Proving the ground-state spin of an eight-dot piece of the triangular lattice as a site energy varies

The dots, with one orbital each, lie on a triangular grid:

 1       2
   3   4   5   6
 7           8

The nine nearest-neighbour bonds are 3–4–5–6, 1–3, 2–4, 2–5, 3–7, 5–8 and 6–8. The Hamiltonian is H = −t Σ hᵢⱼ + U Σ nᵢ↑nᵢ↓ + Σ Vᵢⱼnᵢnⱼ, where hᵢⱼ = Σσ (c†ᵢσ cⱼσ + h.c.) hops along a bond. Here t = 1 and U = 12, so energies are in units of t. The last sum has each pair of dots once. At r spacings apart, Vᵢⱼ is 3/r rounded to 0.01.

Let H(λ) be this Hamiltonian with the energy of dot 2 lowered by λ. E(S) is the finite model's lowest energy with nine electrons and total spin S. Which spin is lowest at each point of 2 ≤ λ ≤ 5?

Lower bounds are rounded down, intervals where the spin is proved are rounded inwards, and those that contain a crossing outwards. Percentages come from the printed intervals.

Values on a grid prove nothing in between, but each E is a minimum of functions linear in λ, and so is concave. It therefore lies above the chord through any two lower bounds, between their points, and below the straight line ⟨H(λ)⟩ of any one trial state, whose slope is that state's occupation of the shifted sites, with a minus sign. The lower bounds below come from verified Cholesky factorizations (the numbers of multiplets are 2352 for S = 1/2 and 1344 for S = 3/2; 18 s in all), and the lines from the lowest state at each point, rounded upwards.

λ | E(1/2) ≥ | line above E(1/2) | E(3/2) ≥ | line above E(3/2) | other spins ≥
2 | 69.9947 | 72.1706 − 1.0878λ | 70.3516 | 72.4336 − 1.0409λ | 71.2247
3.5 | 68.2211 | 73.0463 − 1.3786λ | 68.2359 | 74.3578 − 1.749λ | 69.2870
3.55 | 68.1506 | 74.1327 − 1.685λ | 68.1482 | 74.3916 − 1.7586λ | 69.1979
3.6 | 68.0640 | 74.3275 − 1.7398λ | 68.0600 | 74.4241 − 1.7677λ | 69.1081
3.7 | 67.8891 | 74.3937 − 1.7579λ | 67.8824 | 74.486 − 1.7847λ | 68.9272
4 | 67.3545 | 74.5688 − 1.8035λ | 67.3404 | 74.6472 − 1.8266λ | 68.3759
5 | 65.5003 | 74.9632 − 1.8925λ | 65.4684 | 74.9976 − 1.9058λ | 66.4829

The lines above E(1/2) from λ = 2 and 3.5 meet at λ ≈ 3.01135, at a height of 68.8949. The nearest rival chord, under E(3/2), is at 68.9251 there and clears both ends too, so S = 1/2 on that whole interval. Between λ = 3.5 and 3.55, the chord under E(3/2) minus the line 73.0463 − 1.3786λ above E(1/2) goes from 0.0147 to −0.00407, which gives S = 1/2 from 3.5 up to 3.539. Between λ = 3.55 and 3.5, the chord under E(1/2) minus the line 74.3916 − 1.7586λ above E(3/2) goes from 0.00203 to −0.0154, which gives S = 3/2 from 3.55 down to 3.545. The points were chosen one at a time, each near the middle of a long stretch that was still open. Using every interval's chords and the lines from its two ends, they decide this much:

point added | proved | share of the range left open
2 and 5 | S = 1/2 on (2, 2.66); S = 3/2 on (4.93, 5) | 76%
4 | S = 1/2 on (2, 2.85); S = 3/2 on (3.98, 5) | 38%
3.5 | S = 1/2 on (2, 3.53); S = 3/2 on (3.86, 5) | 11%
3.7 | S = 1/2 on (2, 3.53); S = 3/2 on (3.65, 5) | 4.0%
3.6 | S = 1/2 on (2, 3.538); S = 3/2 on (3.582, 5) | 1.5%
3.55 | S = 1/2 on (2, 3.539); S = 3/2 on (3.545, 5) | 0.20%

The doublet and the quartet cross somewhere in 3.539 ≤ λ ≤ 3.545. At λ = 3.55 their lines' slopes are −1.685 and −1.7586, so raising λ favours the quartet.